Stretching zero-point energy of LiONa

Consider the 2 bonds of LiONa, leaving out all other motion: 1 is Li–O (1.602 Å, a = 1.59 Å⁻¹); 2 is Na–O (1.986 Å, a = 1.53 Å⁻¹). With Δrᵢ a bond's extension and aᵢ its Morse parameter, let xᵢ = aᵢΔrᵢ ∈ ℝ, pᵢ = −i∂/∂xᵢ and yᵢ = 1 − exp(−xᵢ). Wilson's kinetic matrix and B3LYP/def2-TZVPP force constants, rounded and without couplings under 0.4%, give symmetric matrices g and f. In cm⁻¹, H = p·gp + y·fy, with

p·gp = 8.74p₁² + 4.18p₂² − 5.1p₁p₂,
y·fy = 25700y₁² + 18200y₂² + 1500y₁y₂.

Bound its lowest eigenvalue E. All claims are about this model, not about experiment.

Bounds, including any figure marked "at least" or "at most", are rounded outwards (lower ones down, upper ones up); within lower bounds, ε and d·η/2 are rounded up, and the bonds' energies down, while the full N is shrunk slightly. The percentages below come from the printed numbers.

Uncoupled, each bond would be a Morse oscillator with energy √(gᵢᵢfᵢᵢ) − gᵢᵢ/4, in all 471.754 + 274.774 = 746.528. Since |2gᵢⱼpᵢpⱼ| ≤ ε(gᵢᵢpᵢ² + gⱼⱼpⱼ²) for ε = |gᵢⱼ|/√(gᵢᵢgⱼⱼ), and likewise for f, paying for the cross terms leaves the shares (0.578, 0.578) of the gᵢᵢ and (0.965, 0.965) of the fᵢᵢ. So E ≥ 352.69 + 205.38 = 558.07, and with one quantum in bond 2 the next level is at least 965.23.

Completing a square with any vector field F(x) gives p·gp ≥ div F − F·g⁻¹F. Take F = N(y − η) for a matrix N with diagonal d, so that div F = Σdᵢ(1 − yᵢ), and put η = f⁻¹d/2. What remains is a quadratic form, and

E ≥ tr N − d·η/2 whenever f − Nᵀg⁻¹N ⪰ 0.

For N = diag(387.3, 197.5) that matrix has the pivots 4820, 1.60, and E ≥ 584.8 − 1.94. The choice N = √(gf) makes the matrix vanish. Its trace is half the sum of the harmonic frequencies 485.7, 975.5, which before their rounding is at least 730.590. It has d = (466.95, 263.64) and η = (0.00888, 0.00688), whose unrounded values give d·η/2 ≤ 2.981. A rounded version that passes the test exactly is N = [466.95, −54.55; −85.41, 263.63], which gives 727.599.

From above, take the product of exp(−bᵢ(1 − mᵢ)xᵢ + bᵢyᵢ), with b = (54.23, 65.99) and means ⟨y⟩ = m = (0.00901, 0.00721). Its energy is 371.77 (kinetic) + 371.72 (variances) + 3.13 (m·fm). Ritz's method multiplies it by polynomials in y. Each distance below is to the best opposite bound, 727.6658 or 727.6669, relative to the anharmonic correction 2.981.

method | bound | distance | time
N diagonal | ≥ 582.86 | 4860% | 20 ms
N full (4 entries) | ≥ 727.609 | 1.9% | <1 ms
degree 0 (1 function) | ≤ 746.7 | 639% | 10 ms
degree 2 (6 functions) | ≤ 728.32 | 22% | 10 ms
degree 4 (15 functions) | ≤ 727.698 | 1.1% | 10 ms
degree 6 (28 functions) | ≤ 727.6682 | 0.081% | 10 ms
degree 8 (45 functions) | ≤ 727.6669 | 0.037% | 10 ms

Temple's inequality, with the variance 0.2460 at degree 8 and the next level's bound 965.23, gives E ≥ 727.6658. That beats the full N. So 727.6658 ≤ E ≤ 727.6669 for LiONa, and the uncoupled value is too high by at least 18.

Relative to the diagonal, bonds 1 and 2 are coupled by −0.422 in g and 0.035 in f, and their y's have correlation −0.229 in the Ritz state. Ignoring it costs at most 150 from below (N diagonal) and at most 20 from above (a product).

Gaps and ratios use the printed bounds unless stated. Intermediate decimals and uncertified values are each rounded from full precision. The final lower bound is from Temple's inequality. The rounded N that is printed proves less.